Temple and Schur bounds for Cu₄Mn as a 5-site fragment of the triangular lattice

Sites 1, 2, 3, 4 are Cu²⁺ (s = 1/2); site 5 is Mn²⁺ (s = 5/2). H = Σ J Sᵢ·Sⱼ over 5 bonds (model values, cm⁻¹):
J = 110 on 1–4
J = 100 on 3–4
J = 20 on 2–5, 4–5
J = −16 on 1–3
Bound E(S), the lowest energy of total spin S, and find the ground state's spin.

Bounds are rounded outwards (lower ones down, upper ones up), and the squared elements w and the terms of Schur's sum are rounded up. Errors and differences come from the printed numbers.

With S(…) summing spins, H is H₀ = −16 S₁·S₃ + 100 S(1,3)·S₄ + 20 S₂·S₅ plus V = 10 S₁·S₄ + 20 S₄·S₅. If S(1,3), S(1,3,4) and S(2,5) have spins a, b and c, H₀ has Kambe's levels ε = −58 a(a+1) + 50 b(b+1) + 10 c(c+1) − 120.5. Piece by piece,
  10 S₄·S(1,5) ≥ −10×(1/2)×(3 + 1) = −20
  10 S₄·S₅ ≥ −10×(1/2)×(5/2 + 1) = −17.5
Pairs in several pieces get their full J: 2×10 = 20 on 4–5. So V ≥ −20 − 17.5 = −37.5.

By Weyl, a sector's nth level is at least its nth ε − 37.5; ρ is this bound for n = 2. Its first Kambe state has ⟨H⟩ = η ≥ E, where each bond of V adds J × projection factors × the dot product of the groups it joins. V's squared elements w to other states follow from 6j symbols, and only nonzero ones are listed. Temple gives E ≥ η − Σw/(ρ − η) if η < ρ. The Schur complement gives E ≥ L if L < ρ and Σ w/(ε − 37.5 − L) ≤ η − L.

S = 5/2, 6 multiplets: (a, b, c) = (1, 1/2, 2) at ε = −139, (1, 1/2, 3) at −79, (0, 1/2, 2) at −23, (1, 3/2, 2) at 11, …
  η = −139 + 10×(1/2)×(−1) + 20×(−1/3)×(7/6) = −1366/9, between −151.778 and −151.777, and ρ = −116.5.
  To (1, 1/2, 3) at −79: w = 20²×35/1296 < 10.81
  To (0, 1/2, 2) at −23: w = 10²×3/16 = 18.75
  To (1, 3/2, 2) at 11: w = 20²×343/162 < 847
  To (1, 3/2, 3) at 71: w = 20²×7/81 < 34.57
  Temple: E ≥ −151.778 − 911.13/35.277 ≥ −177.61, worse than Weyl's −176.5.
  Schur: L = −158.81 works, as 10.81/42.31 + 18.75/98.31 + 847/132.31 + 34.57/192.31 ≤ 0.256 + 0.191 + 6.402 + 0.18 = 7.029 ≤ 7.032.

S = 3/2, 4 multiplets: (a, b, c) = (1, 1/2, 2) at ε = −139, (0, 1/2, 2) at −23, (1, 3/2, 2) at 11, (1, 3/2, 3) at 71.
  η = −139 + 10×(1/2)×(−1) + 20×(−1/3)×(7/6)×(−3/2) = −397/3, between −132.334 and −132.333, and ρ = −60.5.
  To (0, 1/2, 2) at −23: w = 10²×3/16 = 18.75
  To (1, 3/2, 2) at 11: w = 20²×49/36 < 544.5
  To (1, 3/2, 3) at 71: w = 20²×7/36 < 77.78
  Temple: E ≥ −132.334 − 641.03/71.833 ≥ −141.26.
  Schur: L = −137.92 works, as 18.75/77.42 + 544.5/111.42 + 77.78/171.42 ≤ 0.243 + 4.887 + 0.454 = 5.584 ≤ 5.586.

Diagonalization certifies −157.212 ≤ E(5/2) ≤ −157.211. Errors from that upper end, relative to η − E ≈ −151.777 + 157.211 = 5.434, with Schur and Ritz keeping the lowest Kambe states exactly:
  Weyl: ≥ −176.5 (355%)
  Temple: ≥ −177.61 (375%)
  1 state: ≥ −158.81 (29%), ≤ −151.777 (100%)
  2 states: ≥ −158.69 (27%), ≤ −151.91 (97.6%)
  3 states: ≥ −158.62 (26%), ≤ −152.03 (95.3%)
  5 states: ≥ −157.228 (0.31%), ≤ −157.06 (2.8%)
Second-order perturbation theory, −151.777 − 10.81/60 − 18.75/116 − 847/150 − 34.57/210 ≈ −157.93, is too low by 13% of η − E.

For other spins Weyl gives E(7/2) ≥ −116.5 from (1, 1/2, 3), E(1/2) ≥ −26.5 from (1, 3/2, 2), E(9/2) ≥ 33.5 from (1, 3/2, 3). So S = 5/2 is lowest, by between −137.92 + 157.211 = 19.291 and −132.333 + 157.212 = 24.879 cm⁻¹.